Density-matrix bounds for H₂CNCCH as it twists about C1–N, (4e, 4o)

The model geometry is planar Cs, with these bond lengths in Å: C1–N 1.26; C2–N 1.30; C2–C3 1.21; C1–H1 1.08; C1–H2 1.09; C3–H3 1.05. Angles: N–C2–C3 180°, C2–C3–H3 180°, C2–N–C1 130°, H1–C1–N 118°, H2–C1–N 125°. Dihedral: C2–N–C1–H1 180°. From there the two halves turn rigidly about C1–N, until the dihedral H1–C1–N–C2 is θ = 180°, 160°, 140°, 125°, 110°, 100° and 90°. At each point H is the Coulomb Hamiltonian of 4 electrons in the 4 natural orbitals of a singlet CASSCF/cc-pVDZ solution, with 12 inner orbitals kept full. This finite model is defined by its integrals in double precision, and its lower bounds say nothing about the continuum.

Orbitals at 180° (main atomic weights):
1: π(C2–N, C2–C3); C2 2p 45%, C3 2p 26%
2: π(C1–N); C1 2p 38%, N 2p 32%
3: π*(C1–N); C1 2p 47%, N 2p 24%
4: π*(C2–N, C2–C3); C2 2p 42%, C3 2p 30%

E(θ) is H's lowest singlet eigenvalue, in millihartree (mEh) from −169.700 hartree. The correlation energy will mean its depth below the restricted Hartree–Fock solution of H that is reached from Φ, the closed-shell determinant of these orbitals with most weight in that state. How do the lower bounds hold up along this path, and do MP2 or coupled cluster fall below them?

Energy bounds are rounded outwards (lower ones down, upper ones up), and MP2, CCSD and CCSD(T) energies towards E. The bounds' gaps, and the percentages that follow, come from the printed numbers, and are rounded up where marked ≤.

⟨H⟩ is linear in the one- and two-electron density matrices (the moments), so its minimum under conditions that every state obeys is a lower bound, here certified in interval arithmetic. The minimizing moments are called the optimum. With annihilators a, occupations n = a†a and their total N, ⟨B†B⟩ ≥ 0 for any linear combination B of monomials aa (D), a†a† (Q) or a†a (G). For aaa (T1) or a†aa (T2), the three-electron terms cancel in ⟨B†B + BB†⟩ ≥ 0. The moments are spin-invariant, and obey the sum rules ⟨X(N − 4)⟩ = ⟨XS_z⟩ = 0 for X = 1 or a†a.

Full CI gives the trial state Ψ, which is numerically exact, so the gaps below are the lower bounds' own slack.
θ | natural occupations | weight of Φ | correlation energy | E ≤
180° | 1.95 1.90 0.10 0.05 | 0.92 | 56.4 | −56.249
160° | 1.95 1.90 0.11 0.05 | 0.92 | 57.0 | −51.245
140° | 1.95 1.89 0.11 0.05 | 0.92 | 58.6 | −37.112
125° | 1.95 1.88 0.12 0.05 | 0.92 | 60.0 | −22.308
110° | 1.95 1.88 0.12 0.05 | 0.92 | 61.1 | −6.984
100° | 1.95 1.89 0.11 0.05 | 0.92 | 61.4 | 0.850
90° | 1.95 1.89 0.11 0.06 | 0.92 | 61.4 | 4.103

Lower bounds, with each gap as a share of the correlation energy:
θ | DQ | DQG | DQG+T1 | DQG+T1+T2
180° | −87.7 (56%) | −58.37 (3.8%) | −56.288 (0.069%) | −56.250 (≤ 0.0018%)
160° | −82.3 (54%) | −53.38 (3.7%) | −51.284 (0.068%) | −51.246 (≤ 0.0018%)
140° | −66.8 (51%) | −39.25 (3.6%) | −37.150 (0.065%) | −37.113 (≤ 0.0018%)
125° | −50.5 (47%) | −24.42 (3.5%) | −22.346 (0.063%) | −22.309 (≤ 0.0017%)
110° | −33.2 (43%) | −8.944 (3.2%) | −7.018 (0.056%) | −6.985 (≤ 0.0017%)
100° | −24.3 (41%) | −0.928 (2.9%) | 0.820 (0.049%) | 0.849 (≤ 0.0017%)
90° | −20.6 (40%) | 2.430 (2.7%) | 4.075 (0.046%) | 4.102 (≤ 0.0017%)
mean seconds | 0.02 | 0.03 | 0.04 | 0.1

Next is the DQG optimum, uncertified. An eigenvalue is the least value of a condition's mean square over B with coefficients of norm 1 (– if above −10⁻⁵).
θ | DQG gap | largest difference from Ψ's occupations | T1 eigenvalue | T2 eigenvalue | gap closed by T1
180° | 2.121 | 0.0042 | −0.0067 | −0.011 | 98%
160° | 2.135 | 0.0041 | −0.0067 | −0.012 | 98%
140° | 2.138 | 0.0037 | −0.0069 | −0.012 | 98%
125° | 2.112 | 0.0036 | −0.0071 | −0.012 | 98%
110° | 1.960 | 0.0040 | −0.0073 | −0.012 | 98%
100° | 1.778 | 0.0042 | −0.0071 | −0.012 | 98%
90° | 1.673 | 0.0042 | −0.0069 | −0.011 | 98%

At 180°, Ψ has the leading weights |2200⟩ 0.924, |2020⟩ 0.034, |1111⟩ 0.023 (digits are occupations of that point's natural orbitals, in order). The DQG optimum violates T1, for example on orbitals 1 [π(C2–N, C2–C3)], 2 [π(C1–N)] and 3 [π*(C1–N)]. Take B₁ = a₃↑a₂↓a₁↑ and B₂ = a₃↓a₂↑a₁↑ (braces are anticommutators).
rounded mean of | Ψ | DQG
{B₁†, B₁} = n₁↑n₂↓n₃↑ + (1−n₁↑)(1−n₂↓)(1−n₃↑) = 1 − n₁↑ − n₂↓ − n₃↑ + n₁↑n₂↓ + n₁↑n₃↑ + n₂↓n₃↑ | 0.0073 | 0.0011
{B₂†, B₂} = n₁↑n₂↑n₃↓ + (1−n₁↑)(1−n₂↑)(1−n₃↓) | 0.0017 | 0.0005
{B₁†, B₂} = [n₁↑ + (1−n₁↑)]a†₂↓a†₃↑a₃↓a₂↑ = a†₂↓a†₃↑a₃↓a₂↑ | 0.0033 | 0.0048
In the last column the cross term's size exceeds the Cauchy–Schwarz limit √(0.0011×0.0005) = 0.0007. For B = B₁ − B₂, ⟨B†B + BB†⟩ = 0.0011 + 0.0005 − 2×0.0048 = −0.0080, against 0.0024 in Ψ. Alone, this 2×2 block gives E ≥ −57.961, closing 19% of the gap.

At 140°, where the DQG gap is largest in mEh, Ψ has the leading weights |2200⟩ 0.920, |2020⟩ 0.039, |1111⟩ 0.021. The DQG optimum violates T1, for example on orbitals 1 [π(C2–N, C2–C3)], 2 [π(C1–N)] and 3 [π*(C1–N)]. Take B₁ = a₃↑a₂↓a₁↑ and B₂ = a₃↓a₂↑a₁↑.
rounded mean of | Ψ | DQG
{B₁†, B₁} = n₁↑n₂↓n₃↑ + (1−n₁↑)(1−n₂↓)(1−n₃↑) = 1 − n₁↑ − n₂↓ − n₃↑ + n₁↑n₂↓ + n₁↑n₃↑ + n₂↓n₃↑ | 0.0070 | 0.0012
{B₂†, B₂} = n₁↑n₂↑n₃↓ + (1−n₁↑)(1−n₂↑)(1−n₃↓) | 0.0016 | 0.0006
{B₁†, B₂} = [n₁↑ + (1−n₁↑)]a†₂↓a†₃↑a₃↓a₂↑ = a†₂↓a†₃↑a₃↓a₂↑ | 0.0030 | 0.0043
In the last column the cross term's size exceeds the Cauchy–Schwarz limit √(0.0012×0.0006) = 0.0008. For B = B₁ − B₂, ⟨B†B + BB†⟩ = 0.0012 + 0.0006 − 2×0.0043 = −0.0068, against 0.0026 in Ψ. Alone, this 2×2 block gives E ≥ −38.939, closing 15% of the gap.

At 90°, Ψ has the leading weights |2200⟩ 0.919, |2020⟩ 0.043, |0202⟩ 0.014. The DQG optimum violates T1, for example on orbitals 1 [π(C2–N, C2–C3)], 2 [π(C1–N)], 3 [π*(C1–N)] and 4 [π*(C2–C3)]. Take B₁ = a₃↑a₂↓a₁↑ and B₂ = a₄↓a₂↑a₁↑.
rounded mean of | Ψ | DQG
{B₁†, B₁} = n₁↑n₂↓n₃↑ + (1−n₁↑)(1−n₂↓)(1−n₃↑) = 1 − n₁↑ − n₂↓ − n₃↑ + n₁↑n₂↓ + n₁↑n₃↑ + n₂↓n₃↑ | 0.0057 | 0.0013
{B₂†, B₂} = n₁↑n₂↑n₄↓ + (1−n₁↑)(1−n₂↑)(1−n₄↓) | 0.0009 | 0.0001
{B₁†, B₂} = [n₁↑ + (1−n₁↑)]a†₂↓a†₃↑a₄↓a₂↑ = a†₂↓a†₃↑a₄↓a₂↑ | −0.0016 | −0.0031
In the last column the cross term's size exceeds the Cauchy–Schwarz limit √(0.0013×0.0001) = 0.0004. For B = B₁ + B₂, ⟨B†B + BB†⟩ = 0.0013 + 0.0001 − 2×0.0031 = −0.0048, against 0.0034 in Ψ. Alone, this 2×2 block gives E ≥ 2.965, closing 32% of the gap.

MP2, CCSD (iterated from the CISD amplitudes) and CCSD(T) are floating-point values for the same H, on the restricted Hartree–Fock solution that Φ relaxes to. A value below a lower bound is marked with the first rung that shows it. A ? means that the printed bounds do not decide. Unmarked values lie above E.
θ | HOMO–LUMO gap (hartree) | MP2 | CCSD | CCSD(T)
180° | 0.51 | −30.9 | −56.175 | −56.247
160° | 0.51 | −25.5 | −51.172 | −51.245 ?
140° | 0.50 | −10.4 | −37.038 | −37.114 < DQG+T1+T2
125° | 0.49 | 5.3 | −22.219 | −22.305
110° | 0.49 | 21.1 | −6.855 | −6.957
100° | 0.49 | 28.9 | 1.007 | 0.897
90° | 0.49 | 31.9 | 4.270 | 4.157
CCSD(T) is below this H's exact energy at 140°, by at least −37.113 − (−37.114) = 0.001 mEh (0.0017% of the correlation energy).

One point's lower bound and another's upper bound enclose E(90°) − E(180°), which the trial energies put at 60.352.
conditions | at least | at most | width over that
DQG | 2.430 − (−56.249) = 58.679 | 4.103 − (−58.37) = 62.473 | 6.3%
DQG+T1 | 4.075 − (−56.249) = 60.324 | 4.103 − (−56.288) = 60.391 | 0.11%
DQG+T1+T2 | 4.102 − (−56.249) = 60.351 | 4.103 − (−56.250) = 60.353 | 0.0033%
DQG proves that 180° is the lowest of these points in this orbital space, whereas DQ cannot rule out 160° or 140°.